Temple and Schur bounds for Ni₅ as a square pyramid

All 5 sites are Ni²⁺ (s = 1). H = Σ J Sᵢ·Sⱼ over 8 bonds (model values, cm⁻¹):
J = 10 on 1–2, 1–4, 3–4
J = 9 on 1–5, 2–3
J = 8 on 2–5, 3–5
J = 7 on 4–5
Bound E(S), the lowest energy of total spin S, and find the ground state's spin.

Bounds are rounded outwards (lower ones down, upper ones up), and the squared elements w and the terms of Schur's sum are rounded up. Errors and differences come from the printed numbers.

With S(…) summing spins, H is H₀ = 10 S(1,3)·S(2,4) + 8 S(1,2,3,4)·S₅ plus V = S₁·S₅ − S₂·S₃ − S₄·S₅. If S(1,3), S(2,4) and S(1,2,3,4) have spins a, b and c, H₀ has Kambe's levels ε = −5 a(a+1) − 5 b(b+1) + c(c+1) + 4 S(S+1) − 8. Piece by piece,
  S₁·S₅ ≥ −1×(1 + 1) = −2
  −S₂·S₃ ≥ −1×1 = −1
  −S₄·S₅ ≥ −1×1 = −1
So V ≥ −2 − 1 − 1 = −4.

By Weyl, a sector's nth level is at least its nth ε − 4; ρ is this bound for n = 2. Its first Kambe state has ⟨H⟩ = η ≥ E, where each bond of V adds J × projection factors × the dot product of the groups it joins. V's squared elements w to other states follow from 6j symbols, and only nonzero ones are listed. Temple gives E ≥ η − Σw/(ρ − η) if η < ρ. The Schur complement gives E ≥ L if L < ρ and Σ w/(ε − 4 − L) ≤ η − L.

S = 0, 6 multiplets: (a, b, c) = (2, 2, 1) at ε = −66, (1, 2, 1) at −46, (2, 1, 1) at −46, (1, 1, 1) at −26, …
  η = −66 + 1×(1/4)×(−2) − 1×(1/2)×(1/2)×(−5) − 1×(1/4)×(−2) = −64.75, and ρ = −50.
  To (1, 2, 1) at −46: w = (2×1 − 1)²×3/16 = 0.1875
  To (2, 1, 1) at −46: w = (−1 − 2×1)²×3/16 = 1.6875
  To (1, 1, 1) at −26: w = 5/16 = 0.3125
  Temple: E ≥ −64.75 − 2.1875/14.75 ≥ −64.899.
  Schur: L = −64.885 works, as 0.1875/14.885 + 1.6875/14.885 + 0.3125/34.885 ≤ 0.0126 + 0.1134 + 0.009 = 0.135 ≤ 0.135.

S = 1, 15 multiplets: (a, b, c) = (2, 2, 0) at ε = −60, (2, 2, 1) at −58, (2, 2, 2) at −54, (1, 2, 1) at −38, …
  η = −60 + 0 − 1×(1/2)×(1/2)×(−6) + 0 = −58.5, and ρ = −62.
  To (2, 2, 1) at −58: w = (1 + 1)²×1 = 4
  To (1, 2, 1) at −38: w < 0.3334
  To (2, 1, 1) at −38: w < 0.3334
  To (1, 1, 0) at −20: w < 0.4167
  Temple fails, as η ≥ ρ.
  Schur: L = −62.915 works, as 4/0.915 + 0.3334/20.915 + 0.3334/20.915 + 0.4167/38.915 ≤ 4.3716 + 0.016 + 0.016 + 0.0108 = 4.4144 ≤ 4.415.

Diagonalization certifies −64.861682 ≤ E(0) ≤ −64.861681. Errors from that upper end, relative to η − E ≈ −64.75 + 64.861681 = 0.111681, with Schur and Ritz keeping the lowest Kambe states exactly:
  Weyl: ≥ −70 (4601%)
  Temple: ≥ −64.899 (33%)
  1 state: ≥ −64.885 (21%), ≤ −64.75 (100%)
  3 states: ≥ −64.86245 (0.69%), ≤ −64.8547 (6.3%)
  4 states: ≥ −64.861691 (<0.01%), ≤ −64.86154 (0.13%)
With the true second level, about −47.18, in place of ρ, Temple's formula would give −64.75 − 2.1875/17.57 ≈ −64.875, an error of 12%.

For other spins Weyl gives E(2) ≥ −46 from (2, 2, 1), E(3) ≥ −18 from (2, 2, 2), E(4) ≥ 20 from (2, 2, 3), and no less for the rest. So S = 0 is lowest, by between −62.915 + 64.861681 = 1.946681 and −58.5 + 64.861682 = 6.361682 cm⁻¹.